Casimir inequalities for the spin-(½, 1, 1, ½) Heisenberg four-leg ladder

Each cell n ∈ ℤ has spins aₙ, bₙ, cₙ and dₙ of lengths ½, 1, 1 and ½ (ħ = 1), and

H = Σₙ [−aₙ·aₙ₊₁ − bₙ·bₙ₊₁ − cₙ·cₙ₊₁ − dₙ·dₙ₊₁ + aₙ·bₙ + bₙ·cₙ + cₙ·dₙ].

Bound the ground-state energy per cell, e, in exact rationals by adding angular momenta.

Bounds and percentage ranges are rounded outwards (lower ends down, upper ends up). The gap and percentages come from the printed bounds.

Averaged over n, let x = ⟨aₙ·aₙ₊₁ + dₙ·dₙ₊₁⟩/2, y = ⟨bₙ·bₙ₊₁ + cₙ·cₙ₊₁⟩/2, z = ⟨aₙ·bₙ + cₙ·dₙ⟩/2 and u = ⟨bₙ·cₙ⟩, so that e = −2x − 2y + 2z + u. A block here is two groups of spins, with one coupling inside each and one between them. The pairs in a group of total length A add up to [A(A + 1) − Σs(s + 1)]/2, and groups of lengths A ≥ B have a scalar product in [−B(A + 1), AB]. A block's lowest level, averaged over its images under the lattice's symmetries, is a linear inequality on the means, and a linear program combines these.

Single bonds give x ≤ 1/4, y ≤ 1, z ≥ −1 and u ≥ −2, so e ≥ −1/2 − 2 − 2 − 2 = −13/2 = −6.5.

Blocks of three spins:
- b₁·(a₁ + c₁) ≥ −1×(3/2 + 1), so z + u ≥ −5/2 (the last optimum had −3).
Then e = −2x − 2y + z + (z + u) ≥ −1/2 − 2 − 1 − 5/2 = −6. An optimal point is x = 1/4, y = 1, z = −1, u = −3/2. Such blocks of four, five or six gain nothing in x, y, z and u alone.

All two-group blocks of up to six among nine consecutive spins (ordered a₁, b₁, c₁, d₁, a₂, …), with 16 unknowns, stay at −6.

From above, take products of blocks in which two groups at full length are coupled to their least total spin. The projection theorem gives the moments, and a bond between blocks has their product. Periods of 1 and 2 cells were searched.
- Single spins, repeated every cell: point a₁, c₁ up and b₁, d₁ down. Then x = 1/4, y = 1, z = −1/2 and u = −1, so e ≤ −9/2 = −4.5.
- Pairs: nothing lower was found.
- Up to four spins: nothing lower was found.

Numerically, weighted clusters of 10 spins certify e ≥ −5.241 (0.2 s for the best cluster tried), and a matrix-product state of bond dimension 32 certifies e ≤ −5.051 (1 s). The gap between the rational bounds −6 and −9/2 is 1.50, about 30% of |e| ≈ 5.051. By the numerical bounds, the rational lower bound's own error is 50 to 64% of that gap.

The matrix-product state has x = 0.227, y = 0.900, z = −0.742 and u = −1.313 (uncertified). Its excess over −6 is the sum of each inequality's slack times its multiplier:

inequality | slack | multiplier | product
x ≤ 1/4 | 0.023 | 2 | 0.046
y ≤ 1 | 0.100 | 2 | 0.200
z ≥ −1 | 0.258 | 1 | 0.258
z + u ≥ −5/2 | 0.445 | 1 | 0.445

These products, from the rounded means, add up to 0.949.